Blume–Emery–Griffiths model on the square bilayer, with J₁, J₁′, K₁ and D

The infinite square bilayer consists of the integer points (x, y, z) with z = 0 or 1, with metric R² = x² + y² + z². Each site has a spin S = 0 or ±1, and H = Σ J SᵢSⱼ + Σ K Sᵢ²Sⱼ² + Σ D Sᵢ², counting each pair once, with couplings labelled by symmetry class.

class | R² | example | pairs per site
1 | 1 | (0,0,0) to (1,0,0), Δz = 0 | 2
1′ | 1 | (0,0,0) to (0,0,1), Δz = ±1 | 1/2

Bound the ground-state energy per site, E₀, for (J₁, J₁′, K₁, D) = (3, −1, 2, 1), (10, −7, 11, 3), (−8, −6, 1, 8) and (−5, 5, 1, 1).

With spatial averages Q = ⟨S²⟩, C = ⟨SᵢSⱼ⟩ and X = ⟨Sᵢ²Sⱼ²⟩, the energy per site is E = 2J₁C₁ + (1/2)J₁′C₁′ + 2K₁X₁ + DQ. An inequality that holds in every state of a small cluster can be averaged over all the cluster's symmetry images. That makes it a linear constraint on these moments in any configuration, periodic or not. Below, a, b, c, … are the values on a cluster's sites, in order, and brackets give the classes of their pairs. Each step adds a constraint that the last optimum violates, and minimizes E again. The steps were picked from a wider search, with the final certificate known.

For (3, −1, 2, 1), E = Q + 6C₁ − (1/2)C₁′ + 4X₁. Term by term, E ≥ −13/2 at the moments (Q, C₁, C₁′, X₁) = (0, −1, 1, 0).
On the pair a (0,0,0), b (0,0,1) [in class 1′], the integer N = a−b has ⟨N⟩ = 0 and ⟨N²⟩ = 2Q − 2C₁′, so N(N−1) ≥ 0 gives L₁ = Q − C₁′ ≥ 0. It was −1 at the last optimum; now linear programming gives E ≥ −6 at (0, −1, 0, 0).
On (0,0,0), (1,0,0) [in class 1], ab + a²b² ≥ 0 in all 3² states, so L₂ = C₁ + X₁ ≥ 0. It was −1; now E ≥ −2 at (0, −1, 0, 1).
On the sites of L₂, a² + b² − 2a²b² ≥ 0 in all 3² states, so L₃ = Q − X₁ ≥ 0. It was −1; now E ≥ −3/2 at (1, −1, 1, 1).
The certificate is E + 3/2 = (1/2)L₁ + (9/2)L₂ + (1/2)L₃ + (3/2)(1 + C₁), in which no term is negative. From above, a search of periodic cells suggests S = −1 where x + y ≡ 0 mod 2; otherwise S = +1 (4-site cell). Per cell SᵢSⱼ sums to −8 over 8 and 2 over 2 pairs, which matches the optimum, so E₀ = −3/2.
Relative to the ordering energy (a uniformly random configuration’s energy minus this one’s), 22/9 + 3/2 = 71/18, the gap went 127%, 114%, 13%, 0, and dropping one constraint reopens it to 114% (L₂) or 13% (L₃). Dropping just L₁ costs nothing. For general couplings the multipliers are −J₁′/2 on L₁, (J₁′ + 4K₁ + 2D)/2 on L₂, (J₁′ + 2D)/2 on L₃ and (4J₁ − J₁′ − 4K₁ − 2D)/2 on (1 + C₁). Varying K₁ alone, the proof holds for −1/4 ≤ K₁ ≤ 11/4. Above 11/4 the structure is beaten by S = 0 everywhere, with moments (0, 0, 0, 0).

For (10, −7, 11, 3), E = 3Q + 20C₁ − (7/2)C₁′ + 22X₁. With L₁ to L₃, E ≥ −1/2 at (1, 0, 1, 0).
On the sites of L₂, −a² − b² + a²b² ≥ −1 in all 3² states, so L₄ = 1 − 2Q + X₁ ≥ 0. It was −1; now E ≥ −1/4 at (1/2, 0, 1/2, 0).
The certificate is E + 1/4 = (7/2)L₁ + 20L₂ + (1/4)L₄ + (7/4)X₁. Take S = +1 where x + y ≡ 0 mod 2; otherwise S = 0 (4-site cell). Per cell SᵢSⱼ sums to 0 over 8 and 1 over 2 pairs, which matches the optimum, so E₀ = −1/4.
Relative to the ordering energy, 106/9 + 1/4 = 433/36, the gap went 2.1%, 0, and dropping one constraint reopens it to 27% (L₁), 166% (L₂) or 2.1% (L₄). The simpler choice of S = 0 everywhere has moments (0, 0, 0, 0), so the certificate's nonzero term is L₄ = 1, and it lies (1/4)·1 = 1/4 above the lower bound.

For (−8, −6, 1, 8), E = 8Q − 16C₁ − 3C₁′ + 2X₁. With L₁ to L₄, E ≥ −16 at (0, 1, 0, 0).
On the sites of L₂, (a−b)(a−b−1) ≥ 0 gives L₅ = Q − C₁ ≥ 0. It was −1; now E ≥ −9 at (1, 1, 1, 1).
The certificate is E + 9 = 3L₁ + 2L₄ + 9L₅ + 7(1 − C₁). Take S = −1 everywhere. Per cell SᵢSⱼ sums to 4 over 4 and 1 over 1 pairs, which matches the optimum, so E₀ = −9.
Relative to the ordering energy, 56/9 + 9 = 137/9, the gap went 46%, 0, and dropping one constraint reopens it to 13% (L₄) or 46% (L₅). Dropping just L₁ costs nothing. As X₁ = 1 + L₄ + 2L₅ − 2(1 − C₁), and X₁ ≤ 1 always, any configuration within ε of E₀ has 1 − (2/7)ε ≤ X₁ ≤ 1.

For (−5, 5, 1, 1), E = Q − 10C₁ + (5/2)C₁′ + 2X₁. With L₁ to L₅, E ≥ −19/2 at (1, 1, −1, 1).
The certificate is E + 19/2 = 2L₄ + 5L₅ + 5(1 − C₁) + (5/2)(1 + C₁′). Take S = −1 where z ≡ 0 mod 2; otherwise S = +1 (2-site cell). Per cell SᵢSⱼ sums to 4 over 4 and −1 over 1 pairs, which matches the optimum, so E₀ = −19/2.
Relative to the ordering energy, 14/9 + 19/2 = 199/18, dropping one constraint reopens the gap to 18% (L₄) or 27% (L₅). For general couplings the multipliers are 2K₁ on L₄, 4K₁ + D on L₅, −2J₁ − 4K₁ − D on (1 − C₁) and J₁′/2 on (1 + C₁′). Varying D alone, the proof holds for −4 ≤ D ≤ 6.

The searches whose results were kept took 0.2 s.